Order of two Bloch levels at Γ in a hexagonal lattice with space group P6̄m2

A particle in the infinite continuum has H = −∇² + V, with

V = 0.1 C₁ − 0.2 C₂
C₁ = sin x − sin y − sin(x − y)
C₂ = [sin x − sin y − sin(x − y)] cos z

The coordinates are the phases bᵢ·r of the cell's reciprocal basis, so ∇² = ∂x² + ∂x∂y + ∂y² + 0.25∂z², with energies in units of ħ²b₁²/2m. Reciprocal vectors G = (h, j, l) have integer entries, and |G|² = h² + hj + j² + 0.25l².

At Bloch vector k = (0, 0, 0), sector A is even under (x, y, z) → (−x + y, y, z), and odd under (−y, −x, −z). Sector B is even under (−x + y, y, z) and (x, x − y, −z). Bound their lowest levels, E_A and E_B, and Δ = E_B − E_A.

Bounds are rounded outwards (lower ones down, upper ones up), and each term in a sum's upper bound is rounded up. Percentages and bounds on Δ come from the printed numbers.

Term by term V ≥ −(0.1×3 + 0.2×3) = −0.9, and subdividing the cell proves V ≥ v = −0.78.

Sector A has symmetrized waves of kinetic energy 0.25, 1, 1.25, …, of which three are needed.

function | kinetic energy t | mean square
f₁ = sin z | 0.25 | 1/2
f₂ = [sin x − sin y − sin(x − y)] sin z | 1.25 | 3/4
f₃ = [sin x − sin y − sin(x − y)] sin 2z | 2 | 3/4

C₁f₁ = f₂
C₂f₁ = (1/2) f₃
Vf₁ = 0.1 f₂ − 0.1 f₃

So f₁ has energy θ = 0.25, and squared couplings (after normalization) w₂ = 0.1²×(3/2) = 0.015 and w₃ = 0.1²×(3/2) = 0.015. W = V − v is nonnegative with mean 0.78 in f₁, so Cauchy–Schwarz gives W ≥ |Wf₁⟩⟨Wf₁|/⟨f₁, Wf₁⟩ (Aronszajn). This rank-one term lifts the lowest level of −∇² + v from −0.53 to at least E, for any E between that and the next level, 0.22, at which Σ w/(t + v − E) ≤ 0.78²/(E + 0.53) − 0.78. At E = 0.187 the left side is 0.015/0.283 + 0.015/1.033 ≤ 0.0531 + 0.0146 = 0.0677 and the right is at least 0.0685, so E_A ≥ 0.187. V averages 0 in f₂, so f₁ + u f₂ has energy (0.25 + 0.3 u + 1.875 u²)/(1 + 1.5 u²), and u = −0.099 gives E_A ≤ 0.236.

Sector B starts at t = 0, 0.25, 1, …, of which three are needed.

function | t | mean square
g₁ = 1 | 0 | 1
g₂ = sin x − sin y − sin(x − y) | 1 | 3/2
g₃ = [sin x − sin y − sin(x − y)] cos z | 1.25 | 3/4

C₁g₁ = g₂
C₂g₁ = g₃
Vg₁ = 0.1 g₂ − 0.2 g₃

Here θ = 0, and w₂ = 0.1²×(3/2) = 0.015 and w₃ = 0.2²×(3/4) = 0.03. Now W has mean 0.78, and E = −0.54 lies between −0.78 and −0.53. The sum is 0.015/0.76 + 0.03/1.01 ≤ 0.020 + 0.030 = 0.050, against 0.78²/0.24 − 0.78 ≥ 1.755, so E_B ≥ −0.54. V averages 0 in g₃, so g₁ + u g₃ has energy (−0.3 u + 0.9375 u²)/(1 + 0.75 u²), and u = 0.16 gives E_B ≤ −0.02.

So far −0.776 ≤ Δ ≤ −0.207, which already puts B lower. Now let P project on a sector's n functions of least kinetic energy, listed above or not. Ritz's upper bound ignores the rest. Schur's lower bound keeps the couplings to them, but lowers V to −0.78 among them. Aronszajn's lowers W = V + 0.78 ≥ 0 to WP(PWP)⁻¹PW, and also bounds the second level, which Temple's inequality needs.

sector | n | Ritz (upper) | Schur | Aronszajn | Temple | (upper − best lower)/splitting | time
A | 1 | 0.250 | 0.183 | 0.187 | no bound | 23% | 4 ms
A | 4 | 0.235 | 0.218 | 0.219 | 0.210 | 5.9% | 4 ms
A | 10 | 0.22541 | 0.22518 | 0.22519 | 0.22442 | 0.081% | 4 ms
A | 22 | 0.22522956 | 0.22522897 | 0.22522898 | 0.22522384 | 0.00021% | 5 ms
B | 1 | 0.00 | −0.54 | −0.54 | no bound | 198% | 4 ms
B | 5 | −0.016 | −0.088 | −0.076 | −0.194 | 22% | 5 ms
B | 11 | −0.04616 | −0.04706 | −0.04701 | −0.05653 | 0.31% | 4 ms
B | 25 | −0.0468685 | −0.0468722 | −0.0468721 | −0.0469659 | 0.0013% | 6 ms

Hence −0.27210166 ≤ Δ ≤ −0.27209748, and B is lower. Among all the levels at this k (uncertified), E_A is band 3 and E_B is band 1.

First-order perturbation theory gives Δ = −0.25. Second order gives 0.25 − 0.015/1 − 0.015/1.75 ≈ 0.22643 for A, which is provably too high, by about 0.44% of |Δ|. For B it gives 0 − 0.015/1 − 0.03/1.25 ≈ −0.03900, which is provably too high, by about 2.9% of |Δ|.

Against E_B ≈ −0.046872 (from a more precise calculation), at n = 11 the Ritz value, −0.046160, is 0.000712 too high and the Schur bound, −0.047055, is 0.000183 too low. The omitted part of the state has mean kinetic energy 3.6 and mean potential −0.09 (uncertified), where the bound assumes −0.78. Giving every omitted function the least of their kinetic energies, 3.25, makes the Schur bound −0.047174, which multiplies its error by 1.7. Using the floor −0.9 instead makes the Schur bound −0.047097, which multiplies its error by 1.2.